A particle in an undecomino with one partition

· A B C D
E F G H I
J K · · ·

A to K are unit squares. A wall of zero thickness stands between C and D. Bound the lowest eigenvalue λ of the continuum −∇² in the lettered region, with ψ = 0 on its walls. Is the five-point finite-difference eigenvalue a bound here?

Bounds are rounded outwards (lower ones down, upper ones up). Gaps and percentages come from the printed bounds.

Enlarging the region lowers λ, so the enclosing 5×3 box gives λ ≥ π²(1/25 + 1/9) ≥ 1.491. Rounding it into a disc of the same area 11 also lowers it (Faber–Krahn), so λ ≥ 2.4048²π/11 ≥ 1.651. Along a wall-to-wall chord of length ℓ, the kinetic energy is at least π²/ℓ² per unit probability. Summed over the axis-parallel chords through a point, 1/ℓ² is 1/25 + 1/9 = 34/225 in F; 1/9 + 1/9 = 2/9 in A; 1/25 + 1/4 = 29/100 in E, G, H and I; 1/9 + 1/4 = 13/36 in B, C and K; 1/4 + 1/4 = 1/2 in J; 1/4 + 1 = 5/4 in D. So λ ≥ 34π²/225 ≥ 1.491.

The inscribed 3×2 rectangle ABCFGH gives λ ≤ 13π²/36 ≤ 3.565. A better trial state mixes the normalized ground states of two rectangles, each extended by zero: u₁ on ABCFGH (3×2, level 3.565) and u₂ on EFJK (2×2, level 4.935). Where they overlap, (∫uᵢuⱼ, ∫∇uᵢ·∇uⱼ) is (0.0593, −0.353) for u₁u₂. These are rounded to the safe side, and ψ = 10u₁ + 3u₂ has ∫ψ² ≥ 112.558 and ∫|∇ψ|² ≤ 379.735, so λ ≤ 3.374.

Hersch's method gives each shared edge its own number p, and adds p∫ψ² over that edge to the energy on one side and −p∫ψ² on the other, which changes nothing in total. Each square then separates into intervals with these Robin coefficients at their ends (∞ at walls), and λ is at least the lowest square's level. The table gives each interval's two coefficients and its ground state, with rounded constants and coordinates measured within the square, and adds up the exact levels, each rounded down.

square | x ends: ground state | y ends: ground state | level ≥
A | (∞, −0.2): sin(1.43x) | (−0.7, ∞): sin(0.921(1−y)) | 2.050 + 0.847 = 2.897
B | (0.2, 0.7): cos(0.889x − 0.22) | (−0.2, ∞): sin(1.43(1−y)) | 0.789 + 2.050 = 2.839
C | (−0.7, ∞): sin(0.921(1−x)) | (−0.2, ∞): sin(1.43(1−y)) | 0.847 + 2.050 = 2.897
D | (∞, ∞): sin(πx) | (−2.6, ∞): sinh(2.57(1−y)) | 9.869 − 6.604 = 3.265
E | (∞, −1.1): sinh(0.553x) | (0.4, ∞): sin(1.79(1−y)) | −0.307 + 3.206 = 2.899
F | (1.1, 0.4): cos(1.12x − 0.78) | (1.1, 0.7): cos(1.24y − 0.73) | 1.253 + 1.536 = 2.789
G | (−0.4, 0.6): sinh(0.194(1−x) + 0.33) | (∞, 0.2): sin(1.69y) | −0.038 + 2.851 = 2.813
H | (−0.6, 1.8): sin(0.293(1−x) + 0.16) | (∞, 0.2): sin(1.69y) | 0.085 + 2.851 = 2.936
I | (−1.8, ∞): sinh(1.68(1−x)) | (∞, 2.6): sin(2.40y) | −2.819 + 5.744 = 2.925
J | (∞, −0.5): sin(1.17x) | (∞, −0.4): sin(1.26y) | 1.358 + 1.598 = 2.956
K | (0.5, ∞): sin(1.84(1−x)) | (∞, −1.1): sinh(0.553y) | 3.373 − 0.307 = 3.066

Hence λ ≥ 2.789, set by F. Subdividing tightens this. Each row below uses the optimal p on its grid for the lower bound, and Rayleigh–Ritz with piecewise biquadratic functions for the upper one. Graded parts grow as 1:3:5:… from both ends.

parts per side | numbers p | functions | lower | upper | gap/upper | time
1 | 13 | 27 | 2.856 | 3.201 | 11% | 5 ms
2 equal | 70 | 141 | 3.000 | 3.168 | 5.3% | 10 ms
4 equal | 316 | 633 | 3.079 | 3.155 | 2.4% | 30 ms
8 equal | 1336 | 2673 | 3.116 | 3.150 | 1.1% | 90 ms
8 graded | 1336 | 2673 | 3.128 | 3.147 | 0.60% | 0.1 s
16 graded | 5488 | 10977 | 3.1405 | 3.1458 | 0.17% | 0.4 s

The certificate's 2.789 closes 76% of the gap between Faber–Krahn's 1.651 and the upper bound 3.1458.

On a box, the five-point Laplacian always underestimates λ. On this region it gives, in floating point:

spacing | inner points | eigenvalue | verdict
1/2 | 27 | 3.2110 | too high
1/3 | 73 | 3.2078 | too high
1/4 | 141 | 3.1968 | too high
1/6 | 343 | 3.1813 | too high
1/8 | 633 | 3.1722 | too high
1/12 | 1477 | 3.1627 | too high
1/16 | 2673 | 3.1580 | too high
1/24 | 6121 | 3.1533 | too high

So it is not a lower bound here.